Critical couplings of the tail 1/r⁵ + 1/r⁶ outside a hard core, from Birman–Schwinger traces

In the continuum in three dimensions, H = −∇² − g v(r) (ħ = 1, mass ½), with v(r) = 1/r⁵ + 1/r⁶ outside a hard core at r = 1, where the wavefunction vanishes. Bound states with ℓ = 0 appear at couplings g₁ < g₂ < …. Bound the first two from the sums Tₙ = Σⱼ gⱼ⁻ⁿ, then repeat for ℓ = 1 and for ℓ = 2.

Bounds are rounded outwards (lower ones down, upper ones up). Percentages come from the printed numbers.

At zero energy the decaying radial function is f/r, with f″ = −g v f and f(∞) = 1. It fits the core when the Jost function D(g) = f(1) vanishes. In f = Σ(−g)ⁿfₙ, with f₀ = 1, the step from v fₙ to fₙ₊₁ turns r^(−p) into r^(2−p)/((p − 2)(p − 1)). With D = Σ(−g)ⁿdₙ:

v f₀ = 1/r⁵ + 1/r⁶
f₁ = 1/(12r³) + 1/(20r⁴)
d₁ = 1/12 + 1/20 = 2/15 ≈ 0.1333333
v f₁ = 1/(12r⁸) + 2/(15r⁹) + 1/(20r¹⁰)
f₂ = 1/(504r⁶) + 1/(420r⁷) + 1/(1440r⁸)
d₂ = 1/504 + 1/420 + 1/1440 = 17/3360 ≈ 0.005059524
v f₂ = 1/(504r¹¹) + 11/(2520r¹²) + 31/(10080r¹³) + 1/(1440r¹⁴)
f₃ = 1/(45360r⁹) + 1/(25200r¹⁰) + 31/(1330560r¹¹) + 1/(224640r¹²)
d₃ = 1/45360 + 1/25200 + 31/1330560 + 1/224640 = 1451/16216200 ≈ 0.00008947842
d₄ ≈ 9.123873×10⁻⁷, d₅ ≈ 6.045137×10⁻⁹, d₆ ≈ 2.810136×10⁻¹¹

Decimals are shown rounded, and later steps use unrounded values. D is the determinant Π(1 − g/gⱼ) of a positive kernel, so T₁ = d₁, T₂ = d₁T₁ − 2d₂, and so on by Newton's identities:

T₂ = 4/225 − 17/1680 = 193/25200 ≈ 0.007658730
T₃ = 193/189000 − 17/25200 + 1451/5405400 = 1583/2574000 ≈ 0.0006149961
T₄ ≈ 0.00008199948 − 0.00003874953 + 0.00001193046 − 3.649549×10⁻⁶ ≈ 0.00005153086
T₅ ≈ 4.353059×10⁻⁶, T₆ ≈ 3.683648×10⁻⁷

Positivity means Tₙ^(−1/n) < g₁ < Tₙ₋₁/Tₙ. By Bonferroni's inequalities, the first zero of D cut off at order n is a lower bound for odd n and an upper one for even n. A validated node count gives 11.8113007 < g₁ < 11.8113008, and brackets give each printed bound's relative error, from the middle of that interval.

n | Tₙ^(−1/n) | Tₙ₋₁/Tₙ | zero at order n
1 | 7.5 (37%) | none | 7.5 (37%)
2 | 11.42 (3.3%) | 17.5 (48%) | none
3 | 11.759 (0.44%) | 12.46 (5.5%) | 11.49 (2.7%)
4 | 11.8027 (0.073%) | 11.94 (1.1%) | 11.841 (0.25%)
5 | 11.8097 (0.014%) | 11.838 (0.23%) | 11.8097 (0.014%)
6 | 11.81100 (0.0025%) | 11.8173 (0.051%) | 11.811367 (0.00056%)

Four traces also define a 2×2 Ritz problem, (T₁ − gT₂)(T₃ − gT₄) = (T₂ − gT₃)², or g² − 131.4230g + 1419.847 = 0. Its roots G₁ ≈ 11.877 and G₂ ≈ 119.55 give g₁ ≤ 11.877, 2.0 times closer than T₃/T₄, and g₂ ≤ 119.6. Taking G₂⁻⁴ ≈ 4.90×10⁻⁹ out of T₄ raises that trace's bound from 11.80274 to g₁ ≥ 11.80302, which removes 3.3% of its error. Taking G₁⁻² ≈ 0.0070890 out of T₂ gives g₂ ≥ 41.8, which is 19% below the node count's g₂ ≈ 51.378.

For ℓ = 1, the divisor is (p − 2)(p + 1):
v f₀ = 1/r⁵ + 1/r⁶
f₁ = 1/(18r³) + 1/(28r⁴)
d₁ = 1/18 + 1/28 = 23/252 ≈ 0.09126984
v f₁ = 1/(18r⁸) + 23/(252r⁹) + 1/(28r¹⁰)
f₂ = 1/(972r⁶) + 23/(17640r⁷) + 1/(2464r⁸)
d₂ = 1/972 + 23/17640 + 1/2464 = 57389/20956320 ≈ 0.002738506
d₃ ≈ 0.00004082617, d₄ ≈ 3.639129×10⁻⁷
T₂ = 529/63504 − 57389/10478160 = 3737/1309770 ≈ 0.002853173
T₃ = 85951/330062040 − 1319947/5280992640 + 462467777/3775909737600 ≈ 0.0001329442
T₄ ≈ 0.0000121337915 − 7.8134294×10⁻⁶ + 3.7261979×10⁻⁶ − 1.4556514×10⁻⁶ ≈ 6.590909×10⁻⁶
Then g² − 196.5229g + 3531.137 = 0, so 19.736 ≤ g₁ ≤ 20.01 and, from T₂, 53.1 ≤ g₂ ≤ 177.

For ℓ = 2, the divisor is (p − 2)(p + 3):
v f₀ = 1/r⁵ + 1/r⁶
f₁ = 1/(24r³) + 1/(36r⁴)
d₁ = 1/24 + 1/36 = 5/72 ≈ 0.06944444
v f₁ = 1/(24r⁸) + 5/(72r⁹) + 1/(36r¹⁰)
f₂ = 1/(1584r⁶) + 5/(6048r⁷) + 1/(3744r⁸)
d₂ = 1/1584 + 5/6048 + 1/3744 = 373/216216 ≈ 0.001725127
v f₂ = 1/(1584r¹¹) + 97/(66528r¹²) + 43/(39312r¹³) + 1/(3744r¹⁴)
f₃ = 1/(199584r⁹) + 97/(9979200r¹⁰) + 43/(6918912r¹¹) + 1/(763776r¹²)
d₃ = 1/199584 + 97/9979200 + 43/6918912 + 1/763776 = 65441/2940537600 ≈ 0.00002225477
d₄ ≈ 1.763957×10⁻⁷
T₂ = 25/5184 − 373/108108 = 7121/5189184 ≈ 0.001372277
T₃ = 35605/373621248 − 1865/15567552 + 65441/980179200 ≈ 0.00004226090
T₄ ≈ 2.934785×10⁻⁶ − 2.367352×10⁻⁶ + 1.545470×10⁻⁶ − 7.055830×10⁻⁷ ≈ 1.407320×10⁻⁶
Then g² − 273.5767g + 7240.231 = 0, so 29.035 ≤ g₁ ≤ 29.69 and, from T₂, 64.8 ≤ g₂ ≤ 244.

In these two cases node counts give g₁ ≈ 19.773 and 29.135, and g₂ ≈ 68.097 and 86.178, so g₂/g₁ goes from 4.35 to 3.44 and 2.96. Bargmann's 1/T₁ now falls short of g₁ by 45% and 51%, and T₂^(−1/2) by 5.3% and 7.3%. Since 29.69 < 41.8, the first ℓ = 2 level binds before the second ℓ = 0 level.